The scattering length of the finite-range potential r(1 − r²) in the s wave, bounded by its Born series

In the continuum in three dimensions, H = −∇² + g v(r) (ħ = 1, mass ½), with v(r) = r(1 − r²) for r < 1 and v = 0 beyond. At zero energy and ℓ = 0 the radial function R approaches 1 − a/r. How tightly do N Born terms confine a at g = −8.2 and g = 15, and what changes with ℓ = 1?

Bounds are rounded outwards (lower ones down, upper ones up), as is the limit on the eigenvalues x, but coefficients in formulas go to the nearest. Percentages, except shares of μ, come from the printed numbers.

Expand R = Σ(−g)ⁿfₙ from the free solution f₀ = 1. Later orders are bounded and solve −fₙ₊₁″ − 2fₙ₊₁′/r = v fₙ with fₙ₊₁′(1) = −fₙ₊₁(1). Then a = m₀g − m₁g² + m₂g³ − …, with mₙ = fₙ₊₁(1).

v f₀ = r − r³
f₁ = 2/15 − r³/12 + r⁵/30
m₀ = 1/12 ≈ 0.08333333
v f₁ = 2r/15 − 2r³/15 − r⁴/12 + 7r⁶/60 − r⁸/30
f₂ = 109/7200 − r³/90 + r⁵/225 + r⁶/504 − 7r⁸/4320 + r¹⁰/3300
m₁ = 19/2079 ≈ 0.009139009
v f₂ = 109r/7200 − 109r³/7200 − r⁴/90 + 7r⁶/450 + r⁷/504 − r⁸/225 − 109r⁹/30240 + 457r¹¹/237600 − r¹³/3300
f₃ = 273599/162162000 − 109r³/86400 + 109r⁵/216000 + r⁶/3780 − 7r⁸/32400 − r⁹/45360 + r¹⁰/24750 + 109r¹¹/3991680 − 457r¹³/43243200 + r¹⁵/792000
m₂ = 1013/997920 ≈ 0.001015111
m₃ ≈ 0.0001128711, m₄ ≈ 0.00001255142, m₅ ≈ 1.395749×10⁻⁶

These are moments of a positive measure μ on the eigenvalues x of the Birman–Schwinger kernel K = √v (−∇²)⁻¹ √v, and a = ∫ g dμ/(1 + gx). Here Tr K = 2/15 ≈ 0.13333 and Tr K² = 1/80 = 0.0125, which exceeds each x², so 0 < x < 1/8.9. For g > −8.9, Jensen's inequality for dμ shows that (g/12)/(1 + 76g/693) is below a for repulsion and above it for attraction. For x dμ it gives a ≤ g/12 − (19g²/2079)/(1 + 1013g/9120). For (1 − 8.9x)dμ, whose mean is (m₁ − 8.9m₂)/(m₀ − 8.9m₁) = 1043/19920, it gives a ≥ 0.00373811g/(1 + 1043g/19920) + 0.0795952g/(1 + 10g/89). With m₀m₂ − m₁² = 2963/2766234240, m₀m₃ − m₁m₂ ≈ 1.2881×10⁻⁷ and m₁m₃ − m₂² ≈ 1.0783×10⁻⁹, the two-point Gauss rule sharpens the first formula to (g/12 + 0.000882187g²)/(1 + 0.120254g + 0.00100673g²). Decimals are shown rounded, while these formulas, the Born sums and the bounds use unrounded ones. The tables use such rules for N moments, fixing nodes at the ends of the range as needed (Radau, Lobatto), and gaps are relative to a as found by direct integration.

At g = −8.2 the sector has no bound state, since 8.2 < 8.9:
N | Born sum | lower | upper | gap
1 | −0.6833 | −8.69 | −0.68 | 105%
2 | −1.298 | −8.50 | −6.78 | 22%
3 | −1.858 | −8.36 | −7.573 | 10%
4 | −2.368 | −8.02 | −7.64660 | 4.9%
5 | −2.833 | −7.6558 | −7.647341 | 0.11%
6 | −3.258 | −7.64758 | −7.64735956 | 0.0029%
Direct integration (uncertified) gives −7.64735968, so the four-term sum misses by 69% and the Gauss rule by 0.0099%.

At g = 15 the series diverges, its radius being below m₀/m₁ ≈ 9.118:
N | Born sum | lower | upper | gap
1 | 1.250 | 0.465 | 1.250 | 164%
2 | −0.8063 | 0.4725 | 0.4843 | 2.5%
3 | 2.620 | 0.4760 | 0.47874 | 0.57%
4 | −3.094 | 0.477998 | 0.47841 | 0.086%
5 | 6.437 | 0.4780022 | 0.47800891 | 0.0014%
Direct integration (uncertified) gives 0.47800846, so the upper bound has 97% of the slack at N = 4. The hard sphere's a ≤ 1 beats the upper bound up to N = 1.

With ℓ = 1, R approaches r − a/r², R/r = Σ(−g)ⁿfₙ, f₀ = 1 and −fₙ₊₁″ − 4fₙ₊₁′/r = v fₙ with fₙ₊₁′(1) = −3fₙ₊₁(1):
v f₀ = r − r³
f₁ = 2/45 − r³/18 + r⁵/40
m₀ = 1/72 ≈ 0.01388889
v f₁ = 2r/45 − 2r³/45 − r⁴/18 + 29r⁶/360 − r⁸/40
f₂ = 61/43200 − r³/405 + r⁵/900 + r⁶/972 − 29r⁸/31680 + r¹⁰/5200
m₁ = 25/69498 ≈ 0.0003597226
m₂ = 22345/2241727488, m₃ ≈ 2.797087×10⁻⁷
Now Tr K = 2/45 ≈ 0.044444 and Tr K² = 11/12960 ≈ 0.00084877, so 0 < x < 1/34. For g > −34, 0.00289330g/(1 + 23335g/1858752) + 0.0109956g/(1 + g/34) ≤ a ≤ g/72 − (25g²/69498)/(1 + 4469g/161280). At g = −8.2 that is −0.145269 ≤ a ≤ −0.145188, around the integrated −0.14521653, a gap of 0.056% instead of 10%. The Gauss rule (g/72 + 0.0000999473g²)/(1 + 0.0330962g + 0.000139515g²) gives a ≤ −0.14521627. Numerically, the largest x is 1/35.51 instead of 1/8.993, and its share of μ 90% instead of 98%.